Free energy of the Potts lattice gas on the fluorite net

The infinite fluorite net has sites A, B and C in each cell (x,y,z). The bonds are A–B, A–B(−1,0,0), A–B(0,−1,0), A–B(0,0,−1), B–C, B–C(−1,0,0), B–C(0,−1,0), B–C(0,0,−1) and their translates, where a bare letter means cell 0. Each site is empty (0, with n = 0) or holds a particle a, b or c (n = 1). sᵢⱼ is 1 for two particles of the same species and otherwise 0. The Boltzmann weight has a factor (1/3)^sᵢⱼ for each bond and (1/2)^nᵢ for each site. Z sums these weights on a box of N sites with free boundaries. Bound p = lim (ln Z)/N, which is −βf per site.

Bounds are rounded outwards (lower ones down, upper ones up). Gaps and percentages come from the printed numbers.

Give the states 0, a, b, c independent probabilities (1/2, 1/6, 1/6, 1/6) on A and C; (8/11, 1/11, 1/11, 1/11) on B. By Gibbs–Bogoliubov, p is at least any state's entropy plus its mean log weight, here 1.1235 + (4/33) ln(1/3) + (14/33) ln(1/2), so p ≥ 0.6962.

Order the sites by z, then y, then x, then letter, and write the weight as a product of one factor W per site, which depends on that site and on a few earlier ones, its shield. Summing over the last site turns its W into a number R(shield), and so on backwards, so each site multiplies Z by between min R and max R. Moving a positive factor from some sites in one W to their translates in another leaves p unchanged, and can make R more even. Each site is numbered 0, and its shield 1, 2, … is the first k of its list, but always includes those before the semicolon, with which it interacts.
A: B(−1,0,0), B(0,−1,0), B(0,0,−1); C(−1,0,0), C(0,−1,0), C(0,0,−1), B(1,−1,0)
B: A, C(−1,0,0), C(0,−1,0), C(0,0,−1); B(1,−1,0), B(0,1,−1), B(1,0,−1)
C: B; C(1,−1,0), C(0,1,−1), C(1,0,−1), B(1,1,−1), B(2,−1,0), B(0,2,−1)
Shield states are listed up to permuting the species.

With nothing moved, only the sites that interact with site 0 matter.
A: W = (1/3)^(s₀₁ + s₀₂ + s₀₃) · (1/2)^n₀, so R(000) = 1 + 3×1/2 = 5/2, R(00a) = R(0a0) = R(a00) = 13/6, R(0aa) = R(a0a) = R(aa0) = 37/18, R(0ab) = R(a0b) = R(ab0) = 11/6, R(aaa) = 109/54, R(aab) = R(aba) = R(abb) = 31/18, R(abc) = 1 + 3×1/6 = 3/2.
B: W = (1/3)^(s₀₁ + s₀₂ + s₀₃ + s₀₄) · (1/2)^n₀. The 51 sums run from R(aabc) = 1 + 1/18 + 2×1/6 = 25/18 to R(0000) = 1 + 3×1/2 = 5/2.
C: W = (1/3)^s₀₁ · (1/2)^n₀, so R(0) = 1 + 3×1/2 = 5/2, R(a) = 1 + 1/6 + 2×1/2 = 13/6.
Hence 3/2 × 25/18 × 13/6 ≤ e^(3p) ≤ 5/2 × 5/2 × 5/2, and 0.502 ≤ p ≤ 0.917.

At k = 1, move factors from 1 of A to 0 of B; 2 of A to 0 of B; 3 of A to 0 of B; 1 of B to 0 of A; 3 of B to 0 of C and 1 of C to 0 of B.
A: W = (1/3)^(s₀₁ + s₀₂ + s₀₃) · (1/2)^n₀ · (7/6)^(n₁ + n₂ + n₃) · (12/13)^n₀, so R(000) = 2.385, R(00a) = R(0a0) = R(a00) = 2.423, R(0aa) = R(a0a) = R(aa0) = 2.687, R(0ab) = R(a0b) = R(ab0) = 2.408, R(aaa) = 1.588 + 0.027 + 2×0.733 = 3.081, R(aab) = R(aba) = R(abb) = 2.647, R(abc) = 1.5880 + 3×0.2443 ≈ 2.321.
B: W = (1/3)^(s₀₁ + s₀₂ + s₀₃ + s₀₄) · (1/2)^n₀ · (6/7)^(4n₀) · (13/12)^(n₁ + n₃). The 51 sums run from R(0abc) = 1.0833 + 3×0.0975 ≈ 1.376 to R(a0a0) = 1.1736 + 0.0352 + 2×0.3167 ≈ 1.842.
C: W = (1/3)^s₀₁ · (1/2)^n₀ · (12/13)^n₀ · (7/6)^n₁, so R(0) = 1 + 3×6/13 = 31/13, R(a) = 7/6 + 7/39 + 2×7/13 = 63/26.
Hence, rounding outwards, 2.320 × 1.375 × 31/13 ≤ e^(3p) ≤ 3.081 × 1.843 × 63/26, and 0.676 ≤ p ≤ 0.874.

Next, arbitrary moved factors are optimized for each side separately, the lower one by a local search. The upper bound is then the Markov entropy decomposition, which replaces the entropy per site by that of a site given its shield. Gaps are relative to Δ = p − 0.3171, the gain over uniformly random states, which is 0.430 at the midpoint of the best bounds.
k | shield states | p ≥ | p ≤ | gap/Δ | time
1 | 68 | 0.721 | 0.816 | 22% | 0.2 s
2 | 71 | 0.723 | 0.800 | 18% | 0.2 s
3 | 81 | 0.724 | 0.799 | 17% | 0.2 s
4 | 153 | 0.731 | 0.785 | 13% | 0.3 s
5 | 561 | 0.736 | 0.771 | 8.1% | 0.6 s
6 | 2,145 | 0.740 | 0.762 | 5.1% | 3 s
7 | 8,385 | 0.741 | 0.754 | 3.0% | 15 s

Adding B(1,−1,0) for A, B(1,0,−1) for B and B(0,2,−1) for C at k = 7 divides the gap by 1.7, while adding C(0,1,−1) for C at k = 3 removes 2.6% of it. The Bethe approximation, 0.7481, is not excluded by the bounds. At k = 5, the upper bound is 0.917 with nothing moved, 0.816 with one-site factors, 0.773 with pairs and 0.771 with triples, as with all factors.

The local distribution that attains the k = 7 upper bound has, uncertified, ⟨sᵢⱼ⟩ = 0.021 and ⟨nᵢ⟩ = 0.468, against 0.045 and 0.424 in the product state. With the weight (1/2)^(nᵢ) changed to w^(nᵢ), the bounds on p are these.
w | product state ≥ | k = 5 ≥ | k = 5 ≤
1/5 | 0.379 | 0.400 | 0.413
1/3 | 0.538 | 0.570 | 0.593
2/5 | 0.606 | 0.641 | 0.669
1/2 | 0.696 | 0.736 | 0.771
3/5 | 0.776 | 0.820 | 0.862
2/3 | 0.825 | 0.871 | 0.918
4/5 | 0.914 | 0.964 | 1.019